Lowest level of a polyomino of 14 squares with free and attractive walls

· A B C · ·
· D E F G H
I J K L M ·
· · · N · ·

In the union of these 14 unit squares, a particle has the energy ∫|∇ψ|² + ∮αψ², so that ∂ψ/∂n + αψ = 0 on the boundary. Here α = −1 along the bottom of N and the right of H; and α = 0 (free, or Neumann) on every other wall. Bound the lowest eigenvalue λ, in the continuum. Where is the coarse lower bound's slack?

Bounds are rounded outwards (lower ones down, upper ones up). Gaps come from the printed bounds.

A constant ψ gives λ ≤ (−1×2)/14 = −1/7. Along a straight run of squares, the energy per unit probability is at least the lowest level of an interval with the same length and end coefficients.

direction | runs | length | α at the ends | level ≥
along x | ABC | 3 | 0, 0 | 0
along x | DEFGH | 5 | −1, 0 | −1.001
along x | IJKLM | 5 | 0, 0 | 0
along x | N | 1 | 0, 0 | 0
along y | ADJ, BEK | 3 | 0, 0 | 0
along y | CFLN | 4 | −1, 0 | −1.002
along y | GM | 2 | 0, 0 | 0
along y | H, I | 1 | 0, 0 | 0

No square's two runs are cheaper than F's, so slicing gives λ ≥ −2.003.

From above, try a piecewise bilinear ψ with these corner values:

 ·  0  0  1  1  ·  ·
 ·  0  0  1  2  7 20
 0  0  1  1  2  6 20
 0  0  1  3  3  2  ·
 ·  ·  ·  9  9  ·  ·

Summed over A to N, ∫|∇ψ|² = (0 + 6 + 4 + 4 + 4 + 6 + 124 + 1096 + 0 + 6 + 16 + 16 + 52 + 216)/6 = 775/3 and ∫ψ² = (0 + 12 + 58 + 4 + 22 + 84 + 712 + 6868 + 0 + 12 + 88 + 190 + 400 + 1404)/36 = 4927/18. The integral of ψ² is 481 where α = −1. So λ ≤ −4008/4927 ≤ −0.8134.

Hersch's method gives each shared edge its own number p, and adds p∫ψ² over that edge to the energy on one side and −p∫ψ² on the other, which changes nothing in total. Each square then separates into intervals with these Robin coefficients at their ends (α at walls), and λ is at least the lowest square's level. The table gives each interval's two coefficients and its ground state, with rounded constants and coordinates measured within the square, and adds up the exact levels, each rounded down.

square | x ends: ground state | y ends: ground state | level ≥
A | (0, −0.5): cosh(0.772x) | (−0.3, 0): cosh(0.577(1−y)) | −0.596 − 0.333 = −0.929
B | (0.5, −0.6): cosh(0.643x + 1.0) | (−0.4, 0): cosh(0.678(1−y)) | −0.414 − 0.460 = −0.874
C | (0.6, 0): cos(0.705(1−x)) | (−1, 0): cosh(1.20(1−y)) | 0.497 − 1.440 = −0.943
D | (0, −0.8): cosh(1.03x) | (−0.1, 0.3): cos(0.399y + 0.25) | −1.066 + 0.159 = −0.907
E | (0.8, −0.5): sinh(0.302x + 0.40) | (−0.8, 0.4): cosh(0.908(1−y) + 0.47) | −0.091 − 0.825 = −0.916
F | (0.5, −1.1): cosh(1.19x + 0.45) | (−0.2, 1): cos(0.686y + 0.28) | −1.409 + 0.470 = −0.939
G | (1.1, −1.2): cosh(1.21x + 1.5) | (0.7, 0): cos(0.751(1−y)) | −1.465 + 0.563 = −0.902
H | (1.2, −1): sinh(0.970x + 1.1) | (0, 0): 1 | −0.941
I | (0, −0.7): cosh(0.948x) | (0, 0): 1 | −0.898
J | (0.7, −0.9): cosh(0.941x + 0.96) | (0, 0.1): cos(0.311y) | −0.886 + 0.096 = −0.790
K | (0.9, −1.2): cosh(1.23x + 0.93) | (0, 0.8): cos(0.791y) | −1.519 + 0.625 = −0.894
L | (1.2, 0): cos(0.918(1−x)) | (−1.2, 0.2): cosh(1.33(1−y) + 0.15) | 0.842 − 1.771 = −0.929
M | (0, 0): 1 | (0, −0.7): cosh(0.948y) | −0.898
N | (0, 0): 1 | (−1, 1.2): sinh(0.970(1−y) + 1.1) | −0.941

Hence λ ≥ −0.943, set by C. Subdividing tightens this. Each row below uses the optimal p on its grid for the lower bound, and Rayleigh–Ritz with piecewise biquadratic functions for the upper one. Graded parts grow as 1:3:5:… from both ends.

parts per side | numbers p | functions | lower | upper | gap/(−upper) | time
1 | 18 | 77 | −0.937 | −0.904 | 3.7% | 10 ms
2 equal | 92 | 265 | −0.923 | −0.909 | 1.5% | 20 ms
4 graded | 408 | 977 | −0.9156 | −0.9117 | 0.43% | 50 ms
8 graded | 1712 | 3745 | −0.91318 | −0.91219 | 0.11% | 0.2 s
16 graded | 7008 | 14657 | −0.91251 | −0.91225 | 0.029% | 0.9 s

With undivided squares, the best p makes all 14 levels equal, and their Lagrange multipliers act as probabilities. On the best trial state the 14 inequalities have a total slack of −0.91225 − (−0.937) ≈ 0.025. The shares, uncertified, are:

square | multiplier | trial probability | slack
H | 67.3% | 70.5% | 15.0%
N | 19.1% | 15.3% | 3.7%
G | 7.0% | 7.2% | 14.3%
M | 2.8% | 3.2% | 46.2%
L | 2.2% | 1.9% | 11.0%
F | 0.7% | 0.8% | 3.1%
K | 0.4% | 0.4% | 3.9%
C | 0.2% | 0.3% | 2.3%
the other six together | 0.3% | 0.4% | 0.5%